Infinite repulsion and resonating singlets on a graph of seven sites and twelve bonds

N electrons, at most one to a site, have the one-particle Hamiltonian T for each spin. Enclose the lowest eigenvalue E₀ for
  (a) T = (−c₁†c₂ − 2c₁†c₃ − 2c₁†c₄ − c₁†c₅ + c₁†c₆ − 2c₂†c₃ − 2c₂†c₄ − c₂†c₆ − 2c₂†c₇ − 4c₃†c₄ + c₅†c₆ − 2c₆†c₇ + h.c.) − c₁†c₁ − 2c₂†c₂ − 6c₃†c₃ − 6c₄†c₄ + c₅†c₅ − 2c₆†c₆ − 6c₇†c₇; N = 6
  (b) T = (−2c₁†c₂ − c₁†c₃ − 2c₁†c₄ − c₁†c₅ − 2c₁†c₆ − 2c₂†c₃ − 4c₂†c₄ − c₂†c₆ − c₂†c₇ − 2c₃†c₄ − 2c₅†c₆ − c₆†c₇ + h.c.) − c₁†c₁ − 7c₂†c₂ + c₃†c₃ − 5c₄†c₄ − 8c₆†c₆ + c₇†c₇; N = 6
  (c) T = (−c₁†c₂ − c₁†c₃ − c₁†c₄ − c₁†c₅ − c₁†c₆ − c₂†c₃ − c₂†c₄ − c₂†c₆ − c₂†c₇ − c₃†c₄ − c₅†c₆ − c₆†c₇ + h.c.) − c₁†c₁ − c₂†c₂ + c₃†c₃ − 2c₆†c₆ + c₇†c₇; N = 6
  (d) T = (−c₁†c₂ − c₁†c₃ − c₁†c₄ − c₁†c₅ − c₁†c₆ − c₂†c₃ − c₂†c₄ − c₂†c₆ − c₂†c₇ − c₃†c₄ − c₅†c₆ − c₆†c₇ + h.c.) − 2c₁†c₁ − c₂†c₂ + c₃†c₃ + c₄†c₄ + c₅†c₅ − 2c₆†c₆; N = 6

Bounds are rounded outwards (lower ones down, upper ones up). Percentages come from the rounded numbers as printed.

(a) Let P remove double occupancy, so that the Hamiltonian is H = PTP, summed over spins. For b = Σ vᵢcᵢ, the positive operator bPb†, summed over spins, acts as 2Σ vᵢ²(1 − nᵢ) minus the cross terms of b†b (Brandt and Giesekus). With b = c₁ + c₂ + 2c₃ + 2c₄, c₁ + c₅ − c₆, c₂ + c₆ + 2c₇, the vᵢ² add to (2, 2, 4, 4, 1, 2, 4), and
  H = Σ bPb† − 38 + 3n₁ + 2n₂ + 2n₃ + 2n₄ + 3n₅ + 2n₆ + 2n₇.
Filling the six sites with the smallest coefficients gives E₀ ≥ −38 + 13 = −25.

Apply every b† of both spins to the vacuum, and then P. Each Pb† annihilates the result, since Pb†P = Pb† and b†² = 0. Up to a common factor, each b†↑b†↓ places one singlet (i,j) = (c†ᵢ↑c†ⱼ↓ + c†ⱼ↑c†ᵢ↓)/√2 with amplitude vᵢvⱼ. Two coverings of the same sites form loops together, and overlap by (−½)^(N/2 − loops). Each row collects the coverings with the same empty sites:
empty sites | state | squared norm
1 | −8(2,7)(3,4)(5,6) | 64
2 | 8(1,5)(3,4)(6,7) | 64
3 | −4(1,4)(2,7)(5,6) + 4(1,5)(2,4)(6,7) | 16 + 16 − 8 = 24
4 | −4(1,3)(2,7)(5,6) + 4(1,5)(2,3)(6,7) | 16 + 16 − 8 = 24
5 | −8(1,6)(2,7)(3,4) | 64
6 | 8(1,5)(2,7)(3,4) | 64
7 | 4(1,5)(2,6)(3,4) | 16
The squares vanish on this state. Its energy is the rest of H with every nᵢ = 1, less the empty sites' coefficients averaged by these norms: ⟨H⟩ = −22 − (128·3 + 192·2)/320 = −122/5 = −24.4.

Hence −25 ≤ E₀ ≤ −24.4, a gap of 43% of the trial energy's depth below the best single configuration (at −23). Numerically (uncertified) E₀ ≈ −24.5472, so the lower bound has 75% of the slack.

(b) With b = c₁ + 2c₂ + c₃ + 2c₄, c₁ + c₅ + 2c₆, c₂ + c₆ + c₇, the vᵢ² add to (2, 5, 1, 4, 1, 5, 1), and
  H = Σ bPb† − 38 + 3n₁ + 3n₂ + 3n₃ + 3n₄ + 2n₅ + 2n₆ + 3n₇.
Filling the six sites with the smallest coefficients gives E₀ ≥ −38 + 16 = −22.

The projected product has the parts
empty sites | state | squared norm
1 | 4(2,7)(3,4)(5,6) | 16
2 | 2(1,5)(3,4)(6,7) | 4
3 | 4(1,4)(2,7)(5,6) + 4(1,5)(2,4)(6,7) | 16 + 16 + 8 = 40
4 | 2(1,3)(2,7)(5,6) + 2(1,5)(2,3)(6,7) | 4 + 4 + 2 = 10
5 | 4(1,6)(2,7)(3,4) | 16
6 | 2(1,5)(2,7)(3,4) | 4
7 | 2(1,5)(2,6)(3,4) | 4
So ⟨H⟩ = −19 − (74·3 + 20·2)/94 = −1024/47 ≤ −21.7872.

Hence −22 ≤ E₀ ≤ −21.7872, a gap of 12% of the trial energy's depth below the best single configuration (at −20). Numerically E₀ ≈ −21.8911, so the lower bound has 51% of the slack.

(c) With b = c₁ + c₂ + c₃ + c₄, c₁ + c₅ + c₆, c₂ + c₆ + c₇, the vᵢ² add to (2, 2, 1, 1, 1, 2, 1), and
  H = Σ bPb† − 20 + 3n₁ + 3n₂ + 3n₃ + 2n₄ + 2n₅ + 2n₆ + 3n₇.
Filling the six sites with the smallest coefficients gives E₀ ≥ −20 + 15 = −5.

The projected product has the parts
empty sites | state | squared norm
1 | (2,7)(3,4)(5,6) | 1
2 | (1,5)(3,4)(6,7) | 1
3 | (1,4)(2,7)(5,6) + (1,5)(2,4)(6,7) | 1 + 1 + 1/2 = 5/2
4 | (1,3)(2,7)(5,6) + (1,5)(2,3)(6,7) | 1 + 1 + 1/2 = 5/2
5 | (1,6)(2,7)(3,4) | 1
6 | (1,5)(2,7)(3,4) | 1
7 | (1,5)(2,6)(3,4) | 1
So ⟨H⟩ = −2 − ((11/2)·3 + (9/2)·2)/10 = −4.55.

Hence −5 ≤ E₀ ≤ −4.55, a gap of 29% of the trial energy's depth below the best single configuration (at −3). Numerically E₀ ≈ −4.6412, so the lower bound has 80% of the slack.

(d) With b = c₁ + c₂ + c₃ + c₄, c₁ + c₅ + c₆, c₂ + c₆ + c₇, the vᵢ² add to (2, 2, 1, 1, 1, 2, 1), and
  H = Σ bPb† − 20 + 2n₁ + 3n₂ + 3n₃ + 3n₄ + 3n₅ + 2n₆ + 2n₇.
Filling the six sites with the smallest coefficients gives E₀ ≥ −20 + 15 = −5.

The projected product has the parts
empty sites | state | squared norm
1 | (2,7)(3,4)(5,6) | 1
2 | (1,5)(3,4)(6,7) | 1
3 | (1,4)(2,7)(5,6) + (1,5)(2,4)(6,7) | 1 + 1 + 1/2 = 5/2
4 | (1,3)(2,7)(5,6) + (1,5)(2,3)(6,7) | 1 + 1 + 1/2 = 5/2
5 | (1,6)(2,7)(3,4) | 1
6 | (1,5)(2,7)(3,4) | 1
7 | (1,5)(2,6)(3,4) | 1
So ⟨H⟩ = −2 − (3·2 + 7·3)/10 = −47/10 = −4.7.

Hence −5 ≤ E₀ ≤ −4.7, a gap of 18% of the trial energy's depth below the best single configuration (at −3). Numerically E₀ ≈ −4.7972, so the lower bound has 68% of the slack.